Diffusion coefficient of a lattice gas whose particles have two internal states

Each site of an infinite chain is empty (0) or holds one particle, in state X or Y. Strings of adjacent sites change at these rates, which add where two rules make the same change:
X0 ⇌ 0X: 2 both ways
X ⇌ Y: 2 both ways
XY ⇌ YY: 1 both ways
YX ⇌ YY: 1 both ways
In equilibrium the sites are independent, and 0, X, Y have probabilities 1/7, 3/7, 3/7. Particles are conserved, so there is no gap: if nothing else is conserved, hydrodynamics predicts that a wave of small wave number k relaxes at the rate Dk². Bound the Green–Kubo coefficient D.

Bounds are rounded outwards (lower ones down, upper ones up). Percentages come from the printed bounds, and the one after “at least” is rounded down.

The density is 6/7, and the particle number's variance per site is χ = 6/49. By the Varadhan–Spohn formula, Dχ is the infimum of ΣPc(d + δG)². The sum is over the forward moves, of probability P, rate c and particle displacement d, and δG is the change in any weighted count G of local patterns. G = 0 gives Dχ ≤ (3/49)(2) = 6/49, so D ≤ 1.

Upper bounds. Let N count a pattern, with * for any site. Scaling one count optimally removes b²/A, where b = ΣPc·d·δG and A = ΣPc·δG². For G = N(XY) − N(YX), the flux Pc splits by (d, δG), apart from (0, 0), as (0, −1): 45/343, (0, 1): 45/343, (1, 0): 96/2401, (1, 1): 144/2401, (1, 2): 54/2401. The distinct gains from a pattern of up to 3 sites that contains no 0, alone or less its mirror image:
G | b | A | D ≤
N(XY) | 18/343 | 225/343 | 0.9658
N(XXY) | 54/2401 | 0.3807 | 0.9892
N(XYY) | 54/2401 | 0.4803 | 0.9914
N(XY) − N(YX) | 36/343 | 990/2401 | 0.7819
N(XXY) − N(YXX) | 108/2401 | 0.24923 | 0.9338
N(XYY) − N(YYX) | 108/2401 | 0.3328 | 0.9504
Together, N(XY) − N(YX) and N(XXY) − N(YXX) have A = [[990/2401,1836/16807], [1836/16807,29322/117649]] and b = (36/343, 108/2401). The weights −A⁻¹b = (−98/419, −98/1257) remove b·A⁻¹b, and give D ≤ 0.7709.

Lower bounds. Take other reversible rates a, of either sign, on the same moves, such that forward minus backward rates in a window equal h(window less its last site) − h(window less its first). Then ΣPa·δG = 0 for every G, and Cauchy–Schwarz gives Dχ ≥ (ΣPad)²/Σ(Pa²/c).
With each rule padded to 2 sites (an odd extra site goes on the right), take a = 1 for X0→0X (c = 2), 1 for XY→YY (c = 3), −1 for YX→YY (c = 1), and otherwise 0. Here c counts only the rules as padded. Then h = [X], where brackets test a pattern. So Dχ ≥ (3/49)²/(27/98), and D ≥ 1/9.
With each rule padded to 3 sites (an odd extra site goes on the right), take a = 29 for X00→0X0 (c = 2), 29 for X0X→0XX (c = 2), 29 for X0Y→0XY (c = 2), 14 for 0XX→0YX (c = 2), 14 for 0XY→0YY (c = 2), −14 for XX0→XY0 (c = 2), −15 for YX0→YY0 (c = 3), −1 for YXX→YYX (c = 3), −1 for YXY→YYY (c = 3), 1 for XY0→YY0 (c = 1), 1 for XYX→YYX (c = 1), 1 for XYY→YYY (c = 1), and otherwise 0. Here c counts only the rules as padded. Then h = 29[X*] − 14[XX] − 14[XY] + 14[YX] + 14[YY]. So Dχ ≥ (87/49)²/(3495/98), and D ≥ 0.7218.

Optimizing over all patterns, or all such rates, within a window:
sites | independent choices of a | D ≥ | D ≤ | seconds
2 | 1 | 0.1111 | 0.7819 | <0.01
3 | 3 | 0.7219 | 0.7689 | 0.01
4 | 10 | 0.7507 | 0.76830 | 0.06
5 | 28 | 0.7665 | 0.76828 | 0.6
6 | 87 | 0.76771 | – | 0.8

So 0.76771 ≤ D ≤ 0.76828, a width of 0.074% of the upper bound. The uncorrelated estimate G = 0 is too high by at least 30%. With the same rates at other densities (a on 5 sites, G on 4):
density | bound from G = 0 | D ≥ | D ≤
2/5 | 1.000 | 0.8825 | 0.8842
2/3 | 1.000 | 0.8128 | 0.8147
18/19 | 1.000 | 0.7454 | 0.7472
54/55 | 1.000 | 0.7375 | 0.7393